An electron in an island with two mirror planes and 7 facets

In nm, the crystal is cut out by z ≥ 0, x ≤ 5, y ≤ 5 and y + z ≤ 10, with their images under sign changes of x and y. Bound the lowest eigenvalue λ of the continuum −∇² with hard walls, and the confinement energy 38.1λ/m meV for an effective mass of m = 0.1 electron masses.

Bounds are rounded outwards (lower ones down, upper ones up). Gaps, percentages and energies in meV come from the printed bounds.

facet | copies | corners | area | distance from (0, 0, 4) | copies×area/distance
z = 0 | 1 | (−5, −5, 0), (5, −5, 0), (5, 5, 0), (−5, 5, 0) | 100 | 4 | 25
x = 5 | 2 | (5, −5, 0), (5, 5, 0), (5, 5, 5), (5, 0, 10), (5, −5, 5) | 75 | 5 | 30
y = 5 | 2 | (−5, 5, 0), (−5, 5, 5), (5, 5, 5), (5, 5, 0) | 50 | 5 | 20
y + z = 10 | 2 | (−5, 5, 5), (−5, 0, 10), (5, 0, 10), (5, 5, 5) | 50√2 | 3√2 | 100/3

The volume is 400/3 + 250 + 500/3 + 200 = 750, and a ball of that volume has a lower level (Faber–Krahn), so λ ≥ 0.3106. A trial state that is constant on scaled copies of the surface gives λ ≤ π²Σ(area/distance)/(3×volume) ≈ π²×108.333/(3×750.000), at most 0.4753.

The section at height z has the area S = 100 for 0 ≤ z ≤ 5 and 200 − 20z for 5 ≤ z ≤ 10. By Faber–Krahn in the plane it costs at least V = (2.4048255…)²π/S, so the lowest level of −f″ + Vf is a lower bound. With each slab's least V, integrate −f″ + Vf = 0.311f downwards from f(10) = 0:

down to z | largest S | V ≥ | −f′/f
9.5 | 10.00 | 1.81 | 2.24
9 | 20.00 | 0.908 | 1.22
8.5 | 30.00 | 0.605 | 0.855
8 | 40.00 | 0.454 | 0.651
7.5 | 50.00 | 0.363 | 0.511
7 | 60.00 | 0.302 | 0.403
6.5 | 70.00 | 0.259 | 0.314
6 | 80.00 | 0.227 | 0.234
5.5 | 90.00 | 0.201 | 0.160
5 | 100.0 | 0.181 | 0.087
4.5 | 100.0 | 0.181 | 0.021
4 | 100.0 | 0.181 | −0.045
3.5 | 100.0 | 0.181 | −0.113
3 | 100.0 | 0.181 | −0.189
2.5 | 100.0 | 0.181 | −0.282
2 | 100.0 | 0.181 | −0.406
1.5 | 100.0 | 0.181 | −0.593
1 | 100.0 | 0.181 | −0.941
0.5 | 100.0 | 0.181 | −1.92
0 | 100.0 | 0.181 | −67

With no node, λ ≥ 0.311. Among states even under x → −x and y → −y, Liu's Crouzeix–Raviart bound (9240 faces) puts the first two levels above 0.334 and 0.665. Given the second, Lehmann–Goerisch turns each Ritz upper bound into a lower one, here with polynomials on 48 tetrahedra:

degree | functions | lower | upper | gap/upper | time
2 | 59 | 0.354 | 0.372 | 4.8% | 20 ms
3 | 204 | 0.36328 | 0.36372 | 0.12% | 40 ms
4 | 490 | 0.363502 | 0.363546 | 0.012% | 70 ms
6 | 1677 | 0.3635260 | 0.3635308 | 0.0013% | 0.4 s

With 0.3635260 ≤ λ ≤ 0.3635308, the energy is 138.503 to 138.506 meV, of which Faber–Krahn proves 85% and the slices 86%. The lowest level that is odd under x → −x lies in [0.65943, 0.65968], by the same method, so it is 112.73 to 112.84 meV higher. The lowest level that is odd under y → −y lies in [0.70621, 0.70672], by the same method, so it is 130.56 to 130.76 meV higher.